Spin conditions in density-matrix bounds: CrB, (7e, 8o)

The bond length is set to 1.93 Å. H is the Coulomb Hamiltonian of 7 electrons in the 8 natural orbitals of a CASSCF/cc-pVDZ solution, averaged equally over ⁶B₁ and ⁴A₂, with 11 inner orbitals (7 a₁, 2 b₁, 2 b₂) kept full. This finite model is defined by its integrals in double precision, and its lower bounds say nothing about the continuum.

Orbitals (C2v labels; main atomic weights):
1 (b₁): π; Cr 3d 56%, B 2p 43%
2 (b₂): π; Cr 3d 76%, B 2p 23%
3 (a₁), 4 (a₂): Cr 3dδ
5 (a₁): Cr 3dσ
6 (a₁): σ; B 2p 66%, Cr 4s 26%
7 (b₁): π*; B 2p 53%, Cr 3d 44%
8 (b₂): π*; B 2p 72%, Cr 3d 24%

The determinant Φ with occupations |21111100⟩ and unpaired spins up lies at −1067.7386 hartree. E is H's lowest sextet eigenvalue, in millihartree (mEh) from there, and −E will be called the correlation energy. How much does each way of imposing the spin tighten the lower bound, and can the bounds order the sextet and the quartet of this H?

Energy bounds are rounded outwards (lower ones down, upper ones up). The gaps and percentages that follow come from the printed numbers.

⟨H⟩ is linear in the one- and two-electron density matrices (the moments), so its minimum under conditions that every state obeys is a lower bound, here certified in interval arithmetic. The minimizing moments are called the optimum. With annihilators a, occupations n = a†a and their total N, ⟨B†B⟩ ≥ 0 for any linear combination B of monomials aa (D), a†a† (Q) or a†a (G). For aaa (T1) or a†aa (T2), the three-electron terms cancel in ⟨B†B + BB†⟩ ≥ 0. T2′ is ⟨B†B + CC†⟩ ≥ 0, where C is of type a†aa and B adds single annihilators to it.

Full CI (54 ⁶B₁ functions) gives a state Ψ with the leading weights |21111100⟩ 0.633, |11111110⟩ 0.182, |01111120⟩ 0.109, |10111111⟩ 0.032, |20111101⟩ 0.025, |00111121⟩ 0.014 and occupations 1.535, 0.930, 1.000, 1.000, 1.003, 0.997, 0.463, 0.071. Another sextet lies only about 0.88 mEh higher, so an optimum may resemble a mixture of states more than Ψ. Ψ proves E ≤ −126.588 and is numerically exact, so a lower bound's gap to that is its own slack. The lowest doublet (²A₂, led by |22110100⟩ 0.466, |22111000⟩ 0.112) is at most −50.6, the lowest quartet (⁴A₂, led by |22111000⟩ 0.391, |21111001⟩ 0.196) is at most −118.605 and the lowest octet (⁸B₁, led by |11111110⟩ 0.937, |10111111⟩ 0.063) is at most −113.9.

With only ⟨X(N − 7)⟩ = 0, for X = 1 or a†a, every spin is admitted. ⟨X(S_z − 5/2)⟩ = 0 admits every S ≥ 5/2. ⟨S²⟩ = 35/4 on spin-averaged moments admits mixtures, such as 7/12 quartet and 5/12 octet (7/12×15/4 + 5/12×63/4 = 35/4). Those trial states give 7/12×(−118.605) + 5/12×(−113.9) ≈ −116.6, which is above E, so this mixture does no harm. One can also fix ⟨S²⟩ together with any S_z of the sextet. In the top component, S_z = 5/2, which is Ψ's and has 6 ↑ and 1 ↓ electrons, ⟨S₋S₊⟩ = 35/4 − 5/2×7/2 = 0, so ⟨XS₊⟩ = 0 as well.

Lower bounds on E, with gaps over the correlation energy (– was not run):
imposed | moments | DQG | DQG+T1 | DQG+T1+T2′ | seconds | ⟨S²⟩ at DQG
no spin | 319 | −168.8 (33%) | −155.2 (23%) | −140.94 (11%) | 0.2/0.4/2.4 | 8.82
S², averaged | 319 | −168.8 (33%) | −153.6 (21%) | −140.73 (11%) | 0.2/0.4/2.2 | 8.75
S_z = 5/2 alone | 804 | −139.61 (10%) | −133.05 (5.1%) | – | 0.9/1.7 | 10.64
S², S_z = 1/2 | 804 | −168.1 (33%) | −152.7 (21%) | – | 0.7/1.5 | 8.75
S², S_z = 3/2 | 804 | −161.7 (28%) | −148.6 (17%) | – | 0.8/1.7 | 8.75
S², S_z = 5/2, S₊ | 804 | −135.25 (6.8%) | −131.62 (4.0%) | −127.645 (0.83%) | 0.9/2.0/13 | 8.75

The top component closes 79% of the averaged DQG gap. In a true sextet, the projection theorem gives that component's n↑, n↓ = n/2 ± 2/7 ⟨s·S⟩ for an orbital with occupation n and spin s. At the DQG optima (uncertified):
orbital | n↑, n↓ in Ψ | top component | averaged n | averaged ⟨s·S⟩ | implied n↑, n↓
1 | 0.830, 0.705 | 0.819, 0.393 | 1.236 | 0.932 | 0.884, 0.352
2 | 0.915, 0.015 | 0.904, 0.261 | 1.236 | 1.164 | 0.951, 0.285
3 | 0.973, 0.027 | 0.970, 0.026 | 0.983 | 1.592 | 0.946, 0.037
4 | 0.974, 0.026 | 0.970, 0.026 | 0.982 | 1.589 | 0.945, 0.037
5 | 0.985, 0.018 | 0.981, 0.020 | 0.997 | 1.737 | 0.995, 0.002
6 | 0.976, 0.021 | 0.958, 0.030 | 0.975 | 1.765 | 0.992, −0.017
7 | 0.279, 0.184 | 0.246, 0.107 | 0.306 | 0.081 | 0.176, 0.130
8 | 0.067, 0.004 | 0.153, 0.136 | 0.284 | −0.109 | 0.111, 0.173
No sextet has n₆↓ = −0.017.

With S_z = 5/2 alone, the DQG optimum breaks ⟨XS₊⟩ = 0 for X = a†₄↓a₄↑.
term of XS₊ | Ψ | that optimum
a†₁↑a†₄↓a₄↑a₁↓ | −0.033 | 0.037
a†₂↑a†₄↓a₄↑a₂↓ | 0.019 | 0.069
a†₃↑a†₄↓a₄↑a₃↓ | 0.026 | 0.084
n₄↓ − n₄↑n₄↓ | 0.025 | 0.084
a†₄↓a†₅↑a₅↓a₄↑ | 0.019 | 0.074
a†₄↓a†₆↑a₆↓a₄↑ | −0.022 | 0.016
a†₄↓a†₇↑a₇↓a₄↑ | −0.036 | 0.011
a†₄↓a†₈↑a₈↓a₄↑ | 0.002 | −0.015
sum | 0.000 | 0.360

Even in the top component, the DQG optimum violates T1, for example on orbitals 2 [π] and 8 [π*]. For B = a₈↑a₂↓a₂↑ (braces are anticommutators), {B†, B} = n₂↑n₂↓n₈↑ + (1−n₂↑)(1−n₂↓)(1−n₈↑) = 1 − n₂↑ − n₂↓ − n₈↑ + n₂↑n₂↓ + n₂↑n₈↑ + n₂↓n₈↑ has the mean 0.004 in Ψ, but −0.007 in that optimum. Alone, this inequality gives E ≥ −135.16, closing 1.0% of the gap.

There too, the DQG optimum violates T2, for example on orbitals 2 [π], 5 [Cr 3dσ] and 6 [σ]. Take B₁ = a†₂↑a₆↓a₅↑ and B₂ = a†₂↑a₆↓a₆↑.
rounded mean of | Ψ | DQG
{B₁†, B₁} = (1−n₂↑)n₅↑n₆↓ + n₂↑(1−n₅↑)(1−n₆↓) = n₂↑ − n₂↑n₅↑ − n₂↑n₆↓ + n₅↑n₆↓ | 0.0149 | 0.0173
{B₂†, B₂} = (1−n₂↑)n₆↑n₆↓ + n₂↑(1−n₆↑)(1−n₆↓) | 0.0043 | 0.0029
{B₁†, B₂} = [(1−n₂↑)n₆↓ − n₂↑(1−n₆↓)]a†₅↑a₆↑ = −(n₂↑ − n₆↓)a†₅↑a₆↑ | 0.0075 | 0.0116
In the last column the cross term's size exceeds the Cauchy–Schwarz limit √(0.0173×0.0029) = 0.0071. For B = B₁ − 2B₂, ⟨B†B + BB†⟩ = 0.0173 + 4×0.0029 − 4×0.0116 = −0.0175, against 0.0021 in Ψ. Alone, this 2×2 block gives E ≥ −135.22, closing 0.3% of the gap.

With averaged moments, the DQG optimum violates T1, for example on orbitals 2 [π] and 8 [π*]. For B = a₈↑a₂↓a₂↑, {B†, B} = n₂↑n₂↓n₈↑ + (1−n₂↑)(1−n₂↓)(1−n₈↑) = 1 − n₂↑ − n₂↓ − n₈↑ + n₂↑n₂↓ + n₂↑n₈↑ + n₂↓n₈↑ has the mean 0.035 in the averaged Ψ, but −0.045 in that optimum.

The quartet is bounded with averaged moments and ⟨S²⟩ = 15/4. With the top component's bounds and the two trial energies, that encloses its height above the sextet.
conditions | quartet ≥ | at least | at most
DQG | −159.7 | −159.7 − (−126.588) = −33.112 | −118.605 − (−135.25) = 16.645
DQG+T1 | −148.6 | −148.6 − (−126.588) = −22.012 | −118.605 − (−131.62) = 13.015
DQG+T1+T2′ | −126.88 | −126.88 − (−126.588) = −0.292 | −118.605 − (−127.645) = 9.040
No rung decides the order.